Ground-state bootstrap of a double well coupled to two harmonic modes

On the whole of ℝ³, with ħ = 1, H = ½(p_x² + p_y² + p_z²) + V and
  V = 0.5(x² − 1)² + 0.5(y − x²/2)² + 0.25(z − x²/2)².
Bound the ground energy E₀ on both sides.

Bounds, including derived ones, are rounded outwards (lower ones down, upper ones up). Widths, growth factors and percentages come from the printed numbers, and keep two significant digits.

Expanded, V = 0.6875x⁴ − 0.5x²y − 0.25x²z − x² + 0.5y² + 0.25z² + 0.5. The ground state is invariant under x → −x. The partial derivatives of V are
  V_x = 2.75x³ − xy − 0.5xz − 2x
  V_y = −0.5x² + y
  V_z = −0.25x² + 0.5z
Stationarity, ⟨[H, O]⟩ = 0, gives
  O = xp_x: ⟨p_x²⟩ = 2.75⟨x⁴⟩ − ⟨x²y⟩ − 0.5⟨x²z⟩ − 2⟨x²⟩
  O = yp_y: ⟨p_y²⟩ = −0.5⟨x²y⟩ + ⟨y²⟩
  O = zp_z: ⟨p_z²⟩ = −0.25⟨x²z⟩ + 0.5⟨z²⟩
  O = p_y: −0.5⟨x²⟩ + ⟨y⟩ = 0
  O = p_z: −0.25⟨x²⟩ + 0.5⟨z⟩ = 0
So E₀ = ⟨ε⟩, with ε = 2.0625x⁴ − 1.25x²y − 0.625x²z − 2x² + y² + 0.5z² + 0.5.

Every state has ⟨O†O⟩ ≥ 0, and the ground state also has ⟨O†[H, O]⟩ ≥ 0, as O cannot lower its energy. For O = ∂_x + W, with a polynomial W, these are ⟨P⟩ ≥ 0 and ⟨N⟩ ≥ 0, where
  P = xV_x + W² − W_x, N = ½V_xx − 2WV_x + 0.5|∇W|², and likewise in the other variables.

From below:
  O = ∂_x + 0.5x: P₁ = 2.75x⁴ − x²y − 0.5x²z − 1.75x² − 0.5
  O = ∂_y + y − 0.5x²: P₂ = 0.25x⁴ − 1.5x²y + 2y² − 1
  O = ∂_z + 0.7z − 0.4x²: P₃ = 0.16x⁴ − 0.81x²z + 0.99z² − 0.7
  ε − 0.5P₁ − 0.5P₂ − 0.5P₃ = 0.4825x⁴ + 0.03x²z − 1.125x² + 0.005z² + 1.6
This equals 0.85 + vᵀGv, where the positive pivots of G's Gaussian elimination show that it is a sum of squares:
  v = (z, x², 1), G = [0.005, 0.015, 0; 0.015, 0.4825, −0.5625; 0, −0.5625, 0.75], pivots ≈ 0.0050, 0.44, 0.027
Hence E₀ ≥ 0.85.

From above:
  O = ∂_x + 2.8x: N₄ = −15.4x⁴ + 5.6x²y + 2.8x²z + 15.325x² − 0.5y − 0.25z + 2.92
  O = ∂_y + y: N₅ = x²y − 2y² + 1
  O = ∂_z + 0.7z: N₆ = 0.35x²z − 0.7z² + 0.495
  −ε − 0.134N₄ − 0.502N₅ − 0.718N₆ − 0.067V_y − 0.068V_z = 0.0011x⁴ − 0.0024x²y − 0.0015x²z − 0.00305x² + 0.004y² + 0.0026z² − 0.0005z − 1.74869
This equals −1.76 + vᵀGv:
  v = (z, y, x², 1), G = [0.0026, 0, −0.00075, −0.00025; 0, 0.004, −0.0012, 0; −0.00075, −0.0012, 0.0011, −0.001525; −0.00025, 0, −0.001525, 0.01131], pivots ≈ 0.0026, 0.0040, 5.2×10⁻⁴, 0.0064
Hence E₀ ≤ 1.76.

Give weight 1 to x and weight 2 to y, z and each momentum. Both conditions, for all O up to a total weight, and stationarity, for products of two such O, form a semidefinite program in the moments. Its least and greatest ⟨H⟩ bound E₀, and its duals are checked exactly. The width between the bounds is relative to the zero-point energy, E₀ − min V ≈ 1.48.

constraints | free moments | lower | upper | width | seconds
⟨V⟩ with position moments only | 9 | 0 | none | — | 0.02
weight 2, without ⟨O†[H, O]⟩ ≥ 0 | 6 | 0.97 | none | — | 0.03
weight 2 (8 operators) | 6 | 0.97 | 1.75 | 0.53 | 0.05
weight 3 (14 operators) | 15 | 1.468 | 1.63 | 0.11 | 0.06
weight 4 (35 operators) | 31 | 1.483863 | 1.48406 | 1.3×10⁻⁴ | 0.3
weight 5 (56 operators) | 69 | 1.48391084 | 1.48391118 | 2.3×10⁻⁷ | 1

Trial states give E₀ ≤ 1.504 (Hartree product) and E₀ ≤ 1.48391118 (24 oscillator states a variable). The bootstrap's upper bound passes the first at weight 4.

With constraints left out at weight 4, each bound's distance from the opposite end of the best interval, [1.48391084, 1.48391118], grows by the factor in brackets:

restriction | lower | upper
momenta appear in no product | 1.462 (×450) | 1.75 (×1800)
no product of two momenta | 1.4825 (×29) | 1.4881 (×28)
⟨O†O⟩ only to weight 3 | 1.4823 (×33) | 1.4925 (×58)
no O of weight 4 acts on x | 1.470 (×290) | 1.63 (×980)
no O of weight 4 acts on y | 1.48372 (×4.0) | 1.4875 (×24)

The same constraints bound other means. The further columns are uncertified.

mean of | certified at weight 4 | a loose optimum at weight 2, without ⟨O†[H, O]⟩ ≥ 0 | Hartree product state
y | [0.27662, 0.27673] | 0.55 | 0.27
z | [0.27662, 0.27673] | 0.55 | 0.27
x² | [0.55325, 0.55346] | 1.103 | 0.53
y² | [0.59594, 0.59600] | 0.80 | 0.57
z² | [0.79797, 0.79804] | 1.01 | 0.78
x²y² | [0.37349, 0.37367] | not fixed | 0.30
yz | [0.09301, 0.09307] | 0.30 | 0.071
x²z² | [0.47380, 0.47402] | not fixed | 0.41
x⁴ | [0.72037, 0.72073] | 1.216 | 0.67

The loose optimum has ⟨x⁴⟩/⟨x²⟩² = 1.00, as if |x| took a single value, while the true ratio is in [2.351, 2.355]. The variance of x is at least 0.553, so the dipole sum rule makes its polarizability at least 4 × 0.553² ≥ 1.223. A Gaussian with variances 0.44, 0.5 and 0.71, centred at (0, 0.22, 0.22), gives E₀ ≤ 1.5607, above the best upper bound by 5.2% of the zero-point energy.